A one-dimensional cluster ABCD with contact forces

The real line holds one particle A of mass 9, one particle B of mass 1, one particle C of mass 3 and a fixed centre D. H = Σpᵢ²/2mᵢ + Σgᵢⱼδ(xᵢ − xⱼ) over six pairs (ħ = 1), where g(AB) = −1, g(AC) = −1, g(AD) = 0, g(BC) = −1, g(BD) = −2 and g(CD) = 0. Is ABCD stable, and where is the bottom E of its spectrum?

Decimal bounds, including those on the margin of stability, are rounded outwards (lower ones down, upper ones up). Percentages come from the printed bounds.

A pair of reduced mass μ has the cusp exp(−κ|x|), with κ = −μg: κ(AB) = 1 × 9/10 = 9/10, κ(AC) = 1 × 9/4 = 9/4, κ(AD) = 0 × 9 = 0, κ(BC) = 1 × 3/4 = 3/4, κ(BD) = 2 × 1 = 2 and κ(CD) = 0 × 3 = 0. So AB is bound at −½ × 9/10 × 1 = −9/20, AC is bound at −½ × 9/4 × 1 = −9/8, BC is bound at −½ × 3/4 × 1 = −3/8 and BD is bound at −½ × 2 × 2 = −2.

Share each particle's kinetic energy equally among its attractive pairs (two for A, three for B, two for C), which then have reduced masses μ(AB) = 18/7, μ(AC) = 9/2, μ(BC) = 2 and μ(BD) = 3. That gives E ≥ −Σμg²/2 = −295/28 ≥ −10.5358.

Barta: E is at least the least Hψ/ψ of any positive ψ. The product ψ of the six cusps cancels every δ, and decays in each gap at the rate a = Σκ of the pairs spanning it. With vᵢ = −∂ᵢ ln ψ/mᵢ, the twelve orderings up to reflection have
ordering | a | v | Hψ/ψ = −Σ½mv² | probability, rounded to sum to 1
ABCD | 63/20, 5, 2 | −7/20, −37/20, 1, 0 | −301/80 | 0.0635
ABDC | 63/20, 5, 3 | −7/20, −37/20, 0, 1 | −301/80 | 0.0423
ACBD | 63/20, 33/20, 2 | −7/20, 1/2, −7/20, 0 | −79/80 | 0.1923
ACDB | 63/20, 33/20, 73/20 | −7/20, 1/2, 0, 73/20 | −607/80 | 0.1054
ADBC | 63/20, 103/20, 3 | −7/20, 0, 43/20, 1 | −349/80 | 0.0411
ADCB | 63/20, 103/20, 73/20 | −7/20, 0, 1/2, 73/20 | −607/80 | 0.0337
BACD | 73/20, 5, 2 | −73/20, −3/20, 1, 0 | −661/80 | 0.0548
BADC | 73/20, 5, 3 | −73/20, −3/20, 0, 1 | −661/80 | 0.0365
BCAD | 73/20, 103/20, 2 | −73/20, −1/2, 7/20, 0 | −607/80 | 0.0532
BDAC | 73/20, 33/20, 3 | −73/20, 0, −3/20, 1 | −661/80 | 0.1106
CABD | 3, 33/20, 2 | −1, 3/20, −7/20, 0 | −133/80 | 0.2019
CBAD | 3, 103/20, 2 | −1, −43/20, 7/20, 0 | −349/80 | 0.0647
The least value, in BACD, BADC and BDAC, proves E ≥ −661/80 = −8.2625. The probabilities go as 1/Πa, and averaging with their unrounded values gives E ≤ −361/80 = −4.5125.

The v need not be a gradient. Squaring ∂ᵢ + mᵢvᵢ proves E ≥ −max Σ½mv² whenever the separation speeds of two neighbours, before and after their exchange, add up to at least −2g: 2 for AB, 2 for AC, 0 for AD, 2 for BC, 4 for BD and 0 for CD. The centre D keeps v = 0. The optimum rounds to this, with v reversed and negated in mirror images.
ordering | v | Σ½mv²
ABCD | −0.79, −1.46, 1.18, 0 | 5.96285
ABDC | −0.72, −1.77, 0, 1.18 | 5.98785
ACBD | −1.08, −0.36, −1, 0 | 5.9432
ACDB | −0.52, 0.43, 0, 3 | 5.99415
ADBC | −0.38, 0, 2.23, 1.39 | 6.0344
ADCB | −0.29, 0, 0.43, 3.27 | 6.00225
BACD | −2.99, −0.32, 0.86, 0 | 6.04025
BADC | −3.12, −0.07, 0, 0.86 | 5.99865
BCAD | −3.22, −0.53, 0.29, 0 | 5.984
BDAC | −3.02, 0, −0.07, 0.98 | 6.02285
CABD | −1.75, −0.47, −0.98, 0 | 6.068
CBAD | −1.44, −2.13, 0.38, 0 | 6.02865
In BDAC, for instance, BD has 3.02 + 0.98 = 4 with DBAC, DA has −0.07 + 0.07 = 0 with BADC and AC has 1.05 + 0.95 = 2 with BDCA. Hence E ≥ −6.068.

For an upper bound, let the rate in a gap depend freely on the two groups that it separates: a = 5 for A–BCD, 3.2 for B–ACD, 3.5 for C–ABD, 4.9 for D–ABC, 6.7 for AB–CD, 4.2 for AC–BD and 5.6 for AD–BC.
ordering | probability, rounded to sum to 1 | v | Σ½mv² | contacts Σga
ABCD | 0.0434 | −5/9, −1.7, 0.6, 0 | 3.374 | −5 − 6.7 = −11.7
ABDC | 0.0608 | −5/9, −1.7, 0, 7/6 | 4.876 | −5 − 13.4 = −18.4
ACBD | 0.0692 | −5/9, 4/15, −0.7, 0 | 1.741 | −5 − 4.2 − 9.8 = −19
ACDB | 0.1060 | −5/9, 4/15, 0, 3.2 | 6.616 | −5 − 6.4 = −11.4
ADBC | 0.0727 | −5/9, 0, 2.1, 7/6 | 5.636 | −11.2 − 3.5 = −14.7
ADCB | 0.0795 | −5/9, 0, 0.8, 3.2 | 7.469 | −3.2
BACD | 0.0678 | −3.2, −7/18, 0.6, 0 | 6.341 | −3.2 − 6.7 = −9.9
BADC | 0.0949 | −3.2, −7/18, 0, 7/6 | 7.842 | −3.2
BCAD | 0.0811 | −3.2, −0.8, 7/90, 0 | 6.107 | −3.2 − 5.6 = −8.8
BDAC | 0.1515 | −3.2, 0, 7/90, 7/6 | 7.189 | −6.4 − 3.5 = −9.9
CABD | 0.0989 | −7/6, −7/90, −0.7, 0 | 2.314 | −3.5 − 4.2 − 9.8 = −17.5
CBAD | 0.0742 | −7/6, −2.1, 7/90, 0 | 4.274 | −3.5 − 5.6 = −9.1
The unrounded entries give E ≤ −5.4943, and sums of 3, 8 and 24 such functions give −5.5694, −5.6034 and −5.6397 (1.2 s).

Against E ≤ −5.6397, relative gaps are 87% for shared kinetic energy, 47% for Barta and 6.6% for the unrounded v, whose bound is −6.0099 (30 ms). Uncertified, the optimum's multipliers (and the trial state) give probability 0.184 (0.155) to BDAC, 0.109 (0.106) to BADC and 0.113 (0.106) to ACDB, the trial state's three likeliest orderings, while ⟨δ⟩ is 2.20 (1.93) for AB, 2.64 (2.65) for AC, 1.75 (2.52) for AD, 1.86 (1.67) for BC, 2.66 (2.48) for BD and 1.71 (1.93) for CD.

The same bound on the fragments gives thresholds of at least −3.3849 for C + ABD, −25/8 for AC + BD, at least −2.8880 for A + BCD, at least −2.5283 for D + ABC, at least −1.1251 for B + ACD, −9/20 for AB + CD and −3/8 for AD + BC. So ABCD is stable, by at least 2.2548, or about 40% of |E|.